Bounds on the spread of a π₁ hole in tropone

Tropone, C₇H₆O, is the planar ring C(O)–CH–CH–CH–CH–CH–CH, numbered 1 to 7 in that order, with O8 on C1. The ring atoms lie on a circle in the yz plane, with z pointing from its centre to C1 and numbers increasing from +z towards +y, and outside bonds are radial. Its bonds, and their symmetric copies, are C1–C2 = 1.47, C2–C3 = 1.37, C3–C4 = 1.43, C4–C5 = 1.37, C1–O8 = 1.24 and C–H = 1.09 Å. Ĥ is the Coulomb Hamiltonian of 8 π electrons (48 more are frozen) in 8 orbitals: π₁² π₂² π₃² π₄² of Hartree–Fock (RHF) in cc-pVDZ, and the 4 virtual π combinations closest to the STO-3G space. Its rounded integrals define a finite-basis problem, not the continuum one. Energies are in eV, with totals counted from E(RHF) = −343.411 Eh. The Fock levels are π₁ −14.79 (31% on C1), π₂ −12.79 (24% each on C4 and C5), π₃ −10.94 (27% each on C3 and C6), π₄ −8.53, π₅ 3.59 (23% each on C2 and C7), π₆ 4.47 (27% on C1), π₇ 10.81 (26% each on C4 and C5) and π₈ 11.22 (34% on C1). Percentages are uncertified weights of orbitals on atoms and, below, of vectors in excitations i → a of the RHF determinant (only the largest are listed).

ψ is the lowest of 900 ¹A₁ states (in C₂v). An electron is suddenly removed from π₁. Bound the probability F(t) that the ion is left less than t above ψ, from k Lanczos steps on the normalized hole state. Their diagonal and off-diagonal elements a_k and b_k are fixed by its first 2k energy moments (ψ comes from an untimed, verified diagonalization). Bounds are rounded outwards. Widths are taken from the printed bounds; other table entries, intermediate steps and diagnostics use unrounded values.

The π₁ spin orbital has occupation 0.9772, and its hole spreads over 1182 ²B₁ states with mean a₁ = 15.447, against Koopmans' 14.79. The variance, b₁² = 3.586², is 28% π₂ π₄ → π₆, 21% π₁ π₄ → π₆ and 6.5% π₃ π₄ → π₅. By Cantelli, F(11) ≤ 3.586²/(3.586² + 4.447²) ≈ 0.395 and F(23) ≥ 7.553²/(3.586² + 7.553²) > 0.815.

With a₂ = 22.107 and b₂ = 6.608, the orthonormal polynomials at t = 17 are p₁ = 1.553/3.586 = 0.4331 and p₂ = (−5.107×0.4331 − 3.586)/6.608 = −0.8774. So a line at 17 can hold at most 1/(1 + 0.4331² + 0.8774²) ≈ 0.511. It does so when the Lanczos matrix is extended to 3×3 with the diagonal element 17 − 6.608×0.4331/(−0.8774) ≈ 20.3, which gives the rounded weights 0.4450 at 12.4, 0.5109 at 17 and 0.0441 at 28.4. By the Chebyshev–Markov–Stieltjes inequalities, its weight below t, without and with that line, encloses the true one: F(17) is in [0.444, 0.956]. No gap is needed.

The chain goes on with (a, b) = (29.8, 10.3), (37.1, 13.3), …, and 32 steps take 46 ms. The table bounds F(t), and its last row the most that any cell of a fine partition of the energy axis can hold:
t | k = 1 | k = 2 | k = 4 | k = 8 | k = 16 | k = 32
11 | [0, 0.395] | [0, 0.204] | [0, 0.061] | [0, 0.036] | [0.001, 0.007] | [0.001, 0.002]
13 | [0, 0.683] | [0, 0.617] | [0, 0.598] | [0.001, 0.572] | [0.003, 0.544] | [0.017, 0.031]
14 | [0, 0.861] | [0, 0.859] | [0.119, 0.760] | [0.232, 0.711] | [0.424, 0.654] | [0.586, 0.591]
15 | [0, 0.985] | [0.075, 0.922] | [0.359, 0.805] | [0.462, 0.746] | [0.552, 0.685] | [0.588, 0.615]
16 | [0.023, 1] | [0.272, 0.943] | [0.485, 0.851] | [0.551, 0.789] | [0.594, 0.734] | [0.622, 0.712]
17 | [0.157, 1] | [0.444, 0.956] | [0.556, 0.901] | [0.598, 0.852] | [0.622, 0.813] | [0.692, 0.731]
19 | [0.495, 1] | [0.645, 0.979] | [0.660, 0.972] | [0.691, 0.958] | [0.742, 0.934] | [0.801, 0.909]
23 | [0.815, 1] | [0.818, 1] | [0.881, 0.993] | [0.910, 0.985] | [0.936, 0.973] | [0.953, 0.966]
any one line | ≤ 1 | ≤ 0.90 | ≤ 0.72 | ≤ 0.65 | ≤ 0.59 | ≤ 0.58

Diagonalization (uncertified) finds the main lines 0.57 at 13.11 (53% π₁ hole), 0.097 at 15.72 (44% π₃ π₄ → π₅), 0.059 at 17.90 (20% π₂ π₃ → π₅) and 0.10 at 18.61 (16% π₂ π₃ → π₅). The widest interval left, at t = 19, is 0.39 eV from the line at 18.61. By k = 32, at least 42% of the π₁ hole is provably outside its strongest line.

For each hole, the same bounds on F at a window's two ends bound the weight in it:
hole | occupation | a₁ | b₁ | k | heaviest Ritz line | window | weight in it
π₁ | 0.977 | 15.45 | 3.59 | 32 | 0.570 at 13.11 | 11 to 15 | [0.586, 0.613]
π₂ | 0.971 | 13.37 | 3.55 | 32 | 0.672 at 11.61 | 10 to 14 | [0.732, 0.737]
π₃ | 0.963 | 11.47 | 2.66 | 32 | 0.892 at 10.73 | 9 to 13 | [0.891, 0.892]
π₄ | 0.945 | 9.40 | 3.52 | 32 | 0.912 at 8.48 | 6 to 10 | [0.911, 0.912]